The quadrupole moment Θ_xx of 2-aminopyrrole from density matrices under an energy cap

2-Aminopyrrole, C₄H₆N₂, is the planar ring NH–C(NH₂)–CH–CH–CH, numbered 1 to 5 in that order, with N6 on C2. The ring atoms lie on a circle in the yz plane, with z pointing from its centre to N1 and numbers increasing from +z towards +y, and outside bonds are radial (120° angles within substituents). It has N1–C2 = 1.36, C2–C3 = 1.39, C3–C4 = 1.43, C4–C5 = 1.38, C5–N1 = 1.39, C2–N6 = 1.38, N–H = 1.01 and C–H = 1.09 Å. Ĥ is the Coulomb Hamiltonian of 8 π electrons (36 more are frozen) in 6 orbitals: π₁² π₂² π₃² π₄² of Hartree–Fock (RHF) in cc-pVDZ, and the 2 virtual π combinations closest to the STO-3G space. Its rounded integrals define a finite-basis problem, not the continuum one. Energies are in mEh, with totals counted from E(RHF) = −263.852 Eh. The Fock levels are π₁ −576 (39% on N1), π₂ −448 (66% on N6), π₃ −336 (36% on C4), π₄ −245 (33% on C5), π₅ 319 (31% on C5) and π₆ 389 (35% on C3). Percentages are uncertified weights of orbitals on atoms and, below, of vectors in excitations i → a of the RHF determinant (only the largest are listed).

ψ is the lowest of 105 ¹A′ states (in Cs), and A is the quadrupole moment Θ_xx, ½Σq(3x² − r²) over all charges q, about the centre of nuclear charge (in ea₀²). Operators are projected on these states. Enclose ⟨A⟩ in ψ by semidefinite programs over the 372 elements of the one- and two-electron density matrices, given the electron number N, the spin S and an upper bound U on the energy. Bounds are rounded outwards. Widths are taken from the printed bounds; other table entries, intermediate steps and diagnostics use unrounded values.

The one-electron matrix of A has the rounded eigenvalues −0.57, 1.18, 1.32, 3.18, 4.08, 6.66, and the nuclei and frozen electrons add −30.33. Filling the unrounded ones from either end with 4 pairs gives A₋ = −20.1 ≤ A ≤ A₊ = 0.2. Shell by shell, RHF gives −30.331 (nuclei and frozen electrons) + 2×1.229 (π₁) + 2×4.824 (π₂) + 2×1.824 (π₃) + 2×2.638 (π₄) ≈ −9.30. Every state has ⟨O†O⟩ ≥ 0 for O ~ aa (D), a†a† (Q) and a†a (G), and ⟨O†O + OO†⟩ ≥ 0 for aaa (T1) and a†aa (T2). For O ~ a†a that keep its spin and spatial symmetry, the eigenstate ψ also obeys 15 Brillouin equations ⟨[Ĥ, O]⟩ = 0 (B) and, being the lowest, stability, ⟨[O†, [Ĥ, O]]⟩ ≥ 0 (St). So ⟨A⟩ lies between the extremes of A over all density matrices that pass these tests and have ⟨Ĥ⟩ ≤ U; no gap is needed. With U = −43.58, from full CI, verified dual solutions give these intervals, whose widths are in units of 0.0672, the distance from RHF's −9.3020 to the uncertified true −9.2348:
conditions | largest block | seconds | energy ≥ | ⟨A⟩ | width
D and occupations ≤ 2 | 21 | 0.44 | −2184 | [A₋, 0.2] | 300
DQ | 21 | 0.62 | −86 | [−10.8, −7.7] | 46
DQG | 36 | 1.4 | −46.4 | [−9.61, −8.86] | 11
DQG + B | 36 | 1.4 | −46.4 | [−9.34, −9.12] | 3.3
DQG + T1 + T2 | 216 | 25 | −43.598 | [−9.264, −9.206] | 0.86
DQG + T1 + T2 + B | 216 | 25 | −43.598 | [−9.243, −9.227] | 0.24

B removes 71% of the DQG width. It cannot raise the energy bound, since the relaxed set is closed under orbital rotations. T1 and T2 take the distance from that bound to U from 2.82 to 0.018, for which a square-root law predicts a width of 0.75×√(0.018/2.82) ≈ 0.060; it is 0.058. Keeping occupations between 0 and 2, DQG + B gives [−9.36, −9.07] without D, [−9.73, −8.87] without Q and [−9.8, −8.5] without G.

On states of this N and S, with the squares O†O sorted by O's spin, the DQG certificates read, with rounded multipliers, A + 9.61 ⪰ 0.0709(U − Ĥ) + squares, whose mean in ψ includes 57% from singlet G, 15% from singlet Q and 13% from triplet G; and −8.86 − A ⪰ 0.0642(U − Ĥ) + squares, whose mean in ψ includes 53% from singlet G, 18% from singlet Q and 12% from triplet G. DQG's extreme one-electron density matrices (uncertified) differ most in:
element | of A | at the minimum | in ψ | at the maximum
π₂–π₅ | 1.22 | −0.057 | 0.002 | 0.063
π₂–π₆ | 0.87 | −0.041 | 0.002 | 0.040
π₃–π₆ | 0.66 | −0.013 | 0.013 | 0.044
π₁–π₅ | 0.76 | −0.044 | −0.012 | 0.013
The minimum has |⟨[Ĥ, O]⟩| = 71 for the rotation of π₂ into π₅, and a violated doublet T2 condition, led by a†(π₄) a(π₃) a(π₅). The maximum has |⟨[Ĥ, O]⟩| = 67 for the rotation of π₂ into π₅, and a violated doublet T2 condition, led by a†(π₄) a(π₃) a(π₅).

Looser caps give these intervals, beside the extremes over genuine states under the same cap:
cap U | all ¹A′ states (uncertified) | DQG | DQG + B | DQG + B + St
none | – | [A₋, 0.2] | [−18.7, −2.2] | [−13.9, −5.4]
0 (RHF) | [−10.9, −7.8] | [−11.0, −7.7] | [−10.0, −8.6] | [−9.9, −8.6]
−42.5 (CISD) | [−9.47, −9.01] | [−9.68, −8.80] | [−9.37, −9.10] | [−9.37, −9.10]
−43.58 (full CI) | [−9.247, −9.223] | [−9.61, −8.86] | [−9.34, −9.12] | [−9.34, −9.12]

Under the RHF and CISD caps, DQG + B gives a narrower interval than perfect knowledge of which density matrices belong to states would. With no cap, B and St leave 42% of DQG's interval, and B alone 81%. The RHF value, −9.301999, is first excluded by DQG + T1 + T2, and DQG + T1 + T2 + B proves that correlation in this space raises ⟨A⟩ by 0.058 to 0.075 ea₀². ⟨A⟩ is negative, as DQ is the first to prove.